Sum-rule bounds on the frontier π polarizability of phenyl isocyanate

Phenyl isocyanate, C₇H₅NO, has the SMILES O=C=Nc1ccccc1, whose order numbers its heavy atoms. It is held planar, with these (y, z) in Å: O1 (−0.43, 4.27), C2 (−0.01, 3.17), N3 (0.56, 2.10), C4 (0.27, 0.73), C5 (−1.05, 0.25), C6 (−1.28, −1.12), C7 (−0.21, −2.03), C8 (1.10, −1.54), C9 (1.34, −0.17). Hydrogens lie on the outer bisectors, with C–H = 1.09 Å. Ĥ is the Coulomb Hamiltonian of 8 of its 10 valence π electrons (54 electrons in all are frozen) in 8 orbitals: π₂² π₃² π₄² π₅² of Hartree–Fock (RHF) in 6-31G, and the 4 virtual π combinations closest to the STO-3G space. Its rounded integrals define a finite-basis problem, not the continuum one. Energies are in Eh, with totals counted from E(RHF) = −397.129 Eh. The Fock levels are π₂ −0.543 (24% on C4), π₃ −0.461 (32% on N3), π₄ −0.356 (28% on C5), π₅ −0.327 (27% on C7), π₆ 0.178, π₇ 0.216 (28% on C6), π₈ 0.304 (35% on C2) and π₉ 0.449 (19% on C4). Percentages are uncertified weights of orbitals on atoms and, below, of vectors in excitations i → a of the RHF determinant (only the largest are listed).

ψ is the lowest of 1764 ¹A′ states (in Cs). An excited state n, at ω above it, has strength s = |⟨n|Z|ψ⟩|², where Z sums the electrons' coordinates. Bound α_zz = 2Σs/ω, and likewise α_yy, in atomic units, from the sums m_k = Σsωᵏ, which are expectation values in ψ, and a sharp floor under ω. Bounds are rounded outwards. Widths are taken from the printed bounds; other table entries, intermediate steps and diagnostics use unrounded values.

Z takes ψ into 1763 excited ¹A′ states, as 52% π₅ → π₆, 23% π₄ → π₇ and 6.8% π₃ → π₈. The lowest (35% π₄ → π₆) has ω ≥ Δ = 0.229. Both ψ and Δ come from an untimed diagonalization, and are then verified. The sums are m₀ = 8.64274, m₁ = 3.46353, m₂ = 1.45101 and m₃ = 0.652661. Putting every ω at Δ gives Unsöld's α_zz ≤ 2m₀/Δ = 17.285/0.229 ≈ 75.5. The mean is a₁ = m₁/m₀ = 0.40074, so by convexity α_zz ≥ 17.285/0.40074 ≈ 43.1. With the variance b₁² = m₂/m₀ − a₁² ≈ 0.00729, the worst case is a 2×2 matrix with elements a₁, b₁ and a* that has one level at Δ. That needs a* = 0.229 + 0.00729/(0.40074 − 0.229) ≈ 0.27, so α_zz ≤ 17.285/(0.40074 − 0.00729/0.2715) ≈ 46.3. From m₃ the true element is a₂ ≈ 0.7288, and 17.285/(0.40074 − 0.00729/0.7288) ≈ 44.23 is a lower bound again. In general the sums through m_2k fix k Lanczos steps, and α_zz = 2m₀/(a₁ − b₁²/(a₂ − b₂²/…)). As the derivatives of 1/ω alternate in sign, this is too low when cut off after a_k (Gauss), and too high when closed by the a* that puts a pole at Δ (Radau):
k | a_k | b_k | a* | α_zz ≥ | ≤ | width/middle
1 | 0.4007 | 0.08539 | 0.2715 | 43.1 | 46.3 | 7.2%
2 | 0.7288 | 0.2790 | 0.3992 | 44.23 | 44.66 | 0.97%
3 | 1.052 | 0.4667 | 0.5627 | 44.366 | 44.456 | 0.20%
4 | 1.305 | 0.4897 | 0.5520 | 44.393 | 44.413 | 0.045%
5 | 1.387 | 0.6767 | 0.7777 | 44.3989 | 44.4045 | 0.013%

The 5 steps take 14 ms. At k = 2, Gauss puts the rounded strengths 8.155 at 0.380 and 0.488 at 0.750, and Radau 0.543 at 0.229, 7.911 at 0.401 and 0.189 at 0.899. The uncertified spectrum's main lines are 2.40 at 0.344 (58% π₅ → π₆), 1.39 at 0.353 (27% π₅ → π₆) and 2.00 at 0.412 (33% π₄ → π₇). Radau's pole at Δ gives 11% of its bound, but the real level only 0.097% of α_zz. The upper side has 61% of the unrounded slack. The oscillator strengths sum to 2m₁ = 6.93, against 8 active electrons.

Y takes ψ into 1763 excited ¹A′ states, as 33% π₅ → π₇, 30% π₄ → π₆ and 9.0% π₄ → π₈. The lowest (35% π₄ → π₆) has ω ≥ Δ = 0.229. Here m₀ = 4.857, so α_yy ≤ 9.714/0.229 ≈ 42.5, and then:
k | a_k | b_k | a* | α_yy ≥ | ≤ | width/middle
1 | 0.4511 | 0.08725 | 0.2633 | 21.5 | 23.1 | 7.2%
2 | 0.7703 | 0.2601 | 0.3624 | 22.01 | 22.18 | 0.77%
3 | 1.004 | 0.3866 | 0.4618 | 22.063 | 22.090 | 0.12%

By each table's last row, the difference α_zz − α_yy lies in [22.3089, 22.3415], and its sign is settled at k = 1. At a frequency ν < 0.229, 2/ω becomes 1/(ω − ν) + 1/(ω + ν). At k = 5, the ν² coefficient of α_zz lies in [309.2, 310.4], and α_zz(ν) in:
ν | k = 1 | k = 2 | k = 5
0.069 | [44.4, 48.6] | [45.71, 46.34] | [45.924, 45.937]
0.14 | [49.1, 58.7] | [51.0, 53.0] | [51.476, 51.550]
0.21 | [59.4, 134.4] | [63.2, 84.8] | [64.6, 66.3]